A donor in a prolate valley and a parabolic well

The masses along x, y and z are 1, 1 and 5. In effective atomic units H = ½p_x² + ½p_y² + 0.1p_z² + 0.001z² − 1/r. Enclose E, the second level with L_z = m = 1 and even parity under z → −z, in the 3D continuum.

Bounds are rounded outwards (lower ones down, upper ones up). Gaps and percentages come from the printed numbers.

Without the attraction the spectrum starts at E₀ = 0.01, the zero-point energy of the well.

Lowering every inverse mass to 0.2 and dropping the harmonic term leaves a Coulomb level with n = 3, so E ≥ −1/(2·0.2·3²) ≥ −0.27778.

To prove E ≥ ε, show that H − ε has at most one negative eigenvalue. For a share t of the kinetic energy, write H − ε = [t(p² + λ²)/2 − 1/r] + W. The bracket is diagonal in the Sturmians, which are Coulomb functions with the common exponent λ and ⟨1/r⟩ = 1. Its entries are tλn − 1, with n = radial nodes + ℓ + 1, so only the first few are negative. W is a sum of squares ‖Xψ‖². Projecting each Xψ on a few Sturmians can only lower it, and leaves a finite matrix (Bazley–Fox).

Take t = 0.2, λ = 1.05 and ε = −0.11026, so that W = 0.4(p_x² + p_y²) + 0.001z² + 0.00001. Drop the last term, which is positive. Let c₁ to c₈ be ψ's coefficients on (nℓ) = 2p, 3p, 4p, 4f, 5p, 5f, 6p, 6f. The bracket is nonnegative on all others, and on these it gives
  −0.58c₁² − 0.37c₂² − 0.16c₃² − 0.16c₄² + 0.05c₅² + 0.05c₆² + 0.26c₇² + 0.26c₈².
Projected on n ≤ 4, the term in p_x² + p_y² adds
  0.6533(c₁ + (3/7)c₂ − (2√10/35)c₃ + 0.3794c₄ − (3√5/70)c₅ + (6√30/245)c₆)²
  + 0.7200(c₂ + (√10/10)c₃ − (√15/210)c₄ − (√5/10)c₅ + (2√30/35)c₆)²
  + 0.5040(c₃ − (√6/42)c₄ + (√2/2)c₅ − (2√3/21)c₆)²
  + 0.2400(c₄ + (√2/4)c₆)²
  + 0.2100(c₅)²
  + 0.2100(c₆)².
The term in z² adds
  0.002592(c₁ − (3/2)c₂ + (3√10/10)c₃ + (8√15/15)c₄ − (√5/10)c₅ − (2√30/15)c₆)²
  + 0.004535(c₂ − (3√10/5)c₃ − 1.180c₄ + (3√5/5)c₅ + 2.295c₆ − (2√35/35)c₇ − (8√15/35)c₈)².
The sum has the diagonal 0.0759, 0.480, 0.456, 0.193, 0.562, 0.411, 0.261, 0.264. Eliminating c₈ down to c₁ gives the pivots 0.264, 0.261, 0.411, 0.536, 0.166, 0.282, 0.032, −1.94. With only one negative pivot, E ≥ −0.11026.

Now every square is projected on n ≤ N + 1 and ℓ ≤ max ℓ + 1. The upper bound is Rayleigh–Ritz's on n ≤ N, with its own λ, and both are checked in interval arithmetic.
N | max ℓ | functions | λ | t | lower | upper | gap/binding | seconds, given λ
3 | 2 | 2 | 1 | 0.19 | −0.103 | −0.044 | 0.76 | 0.02
4 | 3 | 4 | 0.95 | 0.19 | −0.086 | −0.050 | 0.47 | 0.03
6 | 5 | 9 | 0.95 | 0.16 | −0.0728 | −0.0617 | 0.14 | 0.03
8 | 7 | 16 | 0.95 | 0.15 | −0.0686 | −0.0659 | 0.035 | 0.03
11 | 10 | 30 | 0.95 | 0.15 | −0.067442 | −0.06724 | 0.0026 | 0.03
15 | 14 | 56 | 0.95 | 0.15 | −0.0673656 | −0.0673532 | 1.6e-4 | 0.03
21 | 18 | 108 | 1.2 | 0.1 | −0.06735858 | −0.06735804 | 7.0e-6 | 0.04
29 | 22 | 198 | 1.5 | 0.065 | −0.067358290 | −0.067358255 | 4.5e-7 | 0.07
The binding energy obeys 0.077358255 ≤ E₀ − E ≤ 0.077358290, and relative gaps use its lower end. The earlier lower bounds fall short of the best upper one by 272% (heaviest mass) and 55% (the worked projection).

At N = 15 and ε = −0.0673656, W = 0.425(p_x² + p_y²) + 0.025|p_z − 0.1iz|² + 0.00075z² + 0.0021781. Without the term in p_x² + p_y², the bound is −0.35; without |p_z − 0.1iz|², the bound is −0.0742; without z², the bound is −0.0753.

Keeping only the lowest angular momenta, at N = 15 and the same λ, with t searched afresh:
max ℓ | its weight in ψ at N = 29 (uncertified) | lower | upper
1 | 0.7783 | −0.091 | −0.045
3 | 0.1731 | −0.0754 | −0.0615
5 | 0.0392 | −0.0690 | −0.0658
7 | 0.0077 | −0.06763 | −0.06700
9 | 0.0014 | −0.067408 | −0.067284

The best Ritz function's moments (uncertified) are ⟨1/r⟩ ≈ 0.168, ⟨x² + y²⟩ ≈ 75.4, ⟨z²⟩ ≈ 8.34, ⟨p_x² + p_y²⟩ ≈ 0.140 and ⟨p_z²⟩ ≈ 0.222.

Other levels, bounded the same way:
sector | level | lower | upper | level − E ≥ | ≤
m = 0, even in z | 1 | −0.790935 | −0.790920 | −0.723577 | −0.723561
m = 2, even in z | 1 | −0.062204 | −0.062203 | 0.005154 | 0.005156
m = 1, even in z | 1 | −0.159861 | −0.159860 | −0.092503 | −0.092501

Varying the coefficient of z²:
coefficient of z² | E₀ | binding at least | at most
0.00016 | 0.004 | 0.080499 | 0.080501
0.00064 | 0.008 | 0.078686 | 0.078688
0.001 | 0.01 | 0.077358 | 0.077359
0.00256 | 0.016 | 0.074151 | 0.074152